Cutting a C₁₄H₁₄ hydrocarbon with one hexagon into fragments: lower bounds in the Hubbard model

The molecule is C₁₄H₁₄, with the SMILES C=CC=C1C(C(=C)C=C)=CC=CC1=C. Its 14 carbons, numbered in that order, have one π orbital each, and the 14 bonds are 1–2–…–7, 8–9, 10–11–12–13–14, 4–13, 5–10 and 6–8. The Hamiltonian is H = −t Σ hᵢⱼ + U Σ nᵢ↑nᵢ↓, where hᵢⱼ = Σσ (c†ᵢσ cⱼσ + h.c.) hops along a bond. Here t = 1 and U = 2, so energies are in units of t.

We bound E₀, the lowest energy of this finite lattice model with 14 π electrons, using interacting pieces of at most six atoms.

Bounds are rounded outwards (lower ones down, upper ones up), unless marked “about”. Gaps and percentages come from the printed numbers.

From above, the best determinant found, which breaks spin symmetry with |n↑ − n↓| up to 0.69, gives −10.652 and a matrix-product state of bond dimension 200 gives E₀ ≤ −11.617, with a hopping energy of −16.2. For a lower bound, put xᵢ = nᵢ − 1 and qᵢ = xᵢ²/2. Since Σxᵢ = 0, the on-site terms equal 2Σqᵢ. If H is cut into pieces, E₀ is at least the sum of their lowest eigenvalues, each taken over all electron numbers N and spins S (Anderson's bound).

Start with the stars (an atom and its neighbours). A piece that lies inside a larger one is dropped. Each term is shared equally among those of the 10 pieces that contain it. Like pieces share a row.

piece | how many | N, S | energy ≥
−h₁₂ − (1/2)h₂₃ + 2q₁ + q₂ + (2/3)q₃ | 2 | 3, 1/2 | −1.5767
−(1/2)(h₂₃ + h₃₄) + q₂ + (2/3)q₃ + (1/2)q₄ | 1 | 3, 1/2 | −1.0344
−(1/2)(h₃₄ + h₄₅ + h₄,₁₃) + (2/3)(q₃ + q₁₃) + (1/2)(q₄ + q₅) | 2 | 4, 1 | −1.3877
−(1/2)(h₄,₁₃ + h₁₂,₁₃) − h₁₃,₁₄ + (1/2)q₄ + (2/3)(q₁₂ + q₁₃) + 2q₁₄ | 1 | 4, 1 | −1.8495
−(1/2)(h₅₆ + h₆₈) − h₆₇ + (1/2)q₅ + (2/3)q₆ + 2q₇ + q₈ | 1 | 4, 1 | −1.8302
−(1/2)(h₅,₁₀ + h₁₀,₁₁) + (1/2)q₅ + (2/3)(q₁₀ + q₁₁) | 1 | 3, 1/2 | −1.0743
−(1/2)(h₁₀,₁₁ + h₁₁,₁₂) + (2/3)(q₁₀ + q₁₁ + q₁₂) | 2 | 3, 1/2 | −1.0513

So E₀ ≥ −2×1.5767 − 1.0344 − 2×1.3877 − 1.8495 − 1.8302 − 1.0743 − 2×1.0513 = −13.8198. The pieces' ground states disagree: ⟨h₁₂,₁₃⟩ is 0.81 in {4, 12, 13, 14} but 1.36 in {11, 12, 13} (the trial state has 0.94), and ⟨q₄⟩ is 0.069 in {4, 12, 13, 14} but 0.218 in {3, 4, 5, 13} (the trial state has 0.190). Moving a little of a term to the piece where it contributes the higher energy raises the sum.

The next table tunes the shares, then adds a free-electron piece that spans the whole graph (its minimum is −Σ|one-electron levels|), and then lets overlapping pieces trade terms Sᵢ·Sⱼ, xᵢxⱼ and longer hops that cancel in the sum. A linking piece is a bond that those rings miss, with its neighbours if that makes at most six.

pieces | how many | atoms in each | equal | tuned | free piece | trades | gap/hopping energy | seconds
bonds | 14 | 2 | −21.928 | −21.862 | −15.303 | −15.303 | 23% | 1.5
stars | 10 | 3–4 | −13.820 | −12.718 | −12.701 | −12.655 | 6.4% | 2.1
connected triples | 18 | 3 | −15.286 | −14.242 | −13.384 | −13.334 | 11% | 4.1
hexagons with linking pieces | 6 | 4–6 | −13.587 | −12.289 | −12.289 | −12.121 | 3.1% | 12
connected sets of four | 27 | 4 | −15.721 | −12.560 | −12.544 | −12.296 | 4.2% | 16
bonds with all their neighbours | 10 | 4–6 | −13.955 | −12.416 | −12.404 | −12.035 | 2.6% | 23

For the bonds with all their neighbours, the three steps remove 66%, 1% and 16% of the equal shares' gap. Without the free piece, the tuned bonds do worse than simply dropping U, which gives about −17.41.

Here is a whole certificate on the hexagons with linking pieces, with the shares from the column “tuned” rounded. A piece's slack is its mean in the trial state less its bound.

piece | copies | N, S | energy ≥ | slack
−h₁₂ − 0.95h₂₃ − 0.2h₃₄ + 2q₁ + 2.05q₂ + 1.3q₃ − 0.3q₄ | 1 | 3, 1/2 or 5, 1/2 | −2.021 | 0.083
−0.05h₂₃ − 0.8h₃₄ − 0.55h₄₅ − 0.5h₄,₁₃ − 0.05q₂ + 0.7q₃ + 2.3q₄ | 1 | tie, 4 to 6 electrons | −1.620 | 0.199
−0.35h₄₅ − 0.8h₅₆ − 0.45h₅,₁₀ − 0.65h₆₇ − 0.3h₆₈ + 1.75q₅ + 1.25q₆ + 1.3q₇ − 0.05q₈ | 1 | tie, 5 to 7 electrons | −2.137 | 0.154
−0.1h₄₅ + 0.05h₄,₁₃ − 0.55h₅,₁₀ − (h₁₀,₁₁ + h₁₁,₁₂) − 0.35h₁₂,₁₃ + 0.3q₅ + 2(q₁₀ + q₁₁ + q₁₂) − 0.05q₁₃ | 1 | 6, 0 | −2.612 | 0.130
−0.55h₄,₁₃ − 0.65h₁₂,₁₃ − h₁₃,₁₄ + 2.05q₁₃ + 2q₁₄ | 1 | tie, 3 to 5 electrons | −1.865 | 0.096
−0.2h₅₆ − 0.35h₆₇ − 0.7h₆₈ − h₈₉ − 0.05q₅ + 0.75q₆ + 0.7q₇ + 2.05q₈ + 2q₉ | 1 | 5, 1/2 | −2.043 | 0.018

So E₀ ≥ −2.021 − 1.620 − 2.137 − 2.612 − 1.865 − 2.043 = −12.298. The slacks add up to 0.680, which is this certificate's gap up to rounding, and 29% of that lies in the piece on {2, 3, 4, 5, 13}. The best entry in the table of all the cuts gives −12.035 ≤ E₀ ≤ −11.617.